Proving the ground-state spin of a triangle of two-orbital ions with seven electrons as the crystal field varies

The cluster has six orbitals and seven electrons, with model parameters in eV:
- ions A and C: orbitals a and b at ε = 0, with b raised by 0.5; U = 5, J = 0.8
- ion B: orbitals a and b at ε = 0, with b raised by 0.5; U = 5, J = 0.8
Each atom has Σ εᵢnᵢ + U Σ nᵢ↑nᵢ↓, plus Kanamori's (U − 5J/2)nᵢnⱼ − 2J Sᵢ·Sⱼ + J(c†ᵢ↑c†ᵢ↓cⱼ↓cⱼ↑ + h.c.) for each pair of its orbitals. The hopping −t Σσ (c†ᵢσ cⱼσ + h.c.) has t = 0.8 for A(a)–B(a), B(a)–C(a) and A(a)–C(a); t = 0.2 for A(b)–B(b), B(b)–C(b) and A(b)–C(b).

Let H(λ) be this Hamiltonian with λ eV added to the levels of A(b), B(b) and C(b). E(S) is the finite model's lowest energy with seven electrons and total spin S. Which spin is lowest at each point of 1.5 ≤ λ ≤ 4?

Lower bounds are rounded down (after a tiny safety margin that can shift even round values), intervals where the spin is proved are rounded inwards, and those that contain a crossing outwards. Percentages come from the printed intervals.

Values on a grid prove nothing in between, but each E is a minimum of functions linear in λ, and so is concave. It therefore lies above the chord through any two lower bounds, between their points, and below the straight line ⟨H(λ)⟩ of any one trial state, whose slope is that state's occupation of the raised orbitals. The lower bounds below come from verified Cholesky factorizations (the numbers of multiplets are 210 for S = 1/2 and six for S = 5/2; 0.1 s in all), and the lines from the lowest state at each point, rounded upwards.

λ | E(1/2) ≥ | line above E(1/2) | E(5/2) ≥ | line above E(5/2) | other spins ≥
1.5 | 21.0358 | 16.5356 + 3.0002λ | 20.5999 | 16.1001 + 3.0001λ | 20.7713
2 | 22.5359 | 16.5357 + 3.0002λ | 22.0999 | 16.1001 + 3.0001λ | 22.2714
2.38 | 23.2527 | 20.6686 + 1.0858λ | 23.2399 | 16.1001 + 3.0001λ | 23.2465
2.4 | 23.2744 | 20.672 + 1.0844λ | 23.2999 | 16.1001 + 3.0001λ | 23.2873
4 | 24.9576 | 20.8282 + 1.0324λ | 28.0999 | 16.1001 + 3.0001λ | 26.5289

The lines above E(1/2) from λ = 2.4 and 4 meet at λ ≈ 3.00385, at a height of 23.9294. The nearest rival chord, under the other spins, is at 24.5107 there and clears both ends too, so S = 1/2 on that whole interval. Between λ = 2.38 and 2.4, the chord under the other spins minus the line 16.1001 + 3.0001λ above E(5/2) goes from 0.006162 to −0.01304, which gives S = 5/2 from 2.38 up to 2.38641. Between λ = 4 and 2.4, the chord under the other spins minus the line 20.8282 + 1.0324λ above E(1/2) goes from 1.5711 to −0.01866, which gives S = 1/2 from 4 down to 2.419. The points were chosen one at a time, each near the middle of a long stretch that was still open. Using every interval's chords and the lines from its two ends, they decide this much:

point added | proved | share of the range left open
1.5 and 4 | S = 5/2 on (1.5, 1.74); S = 1/2 on (2.77, 4) | 41%
2 | S = 5/2 on (1.5, 2.19); S = 1/2 on (2.57, 4) | 15%
2.4 | S = 5/2 on (1.5, 2.371); S = 1/2 on (2.392, 4) | 0.84%
2.38 | S = 5/2 on (1.5, 2.38641); S = 1/2 on (2.38675, 4) | 0.014%

The sextet and the doublet cross somewhere in 2.38641 ≤ λ ≤ 2.38675. At λ = 2.38 their lines' slopes are 3.0001 and 1.0858, so raising λ favours the doublet.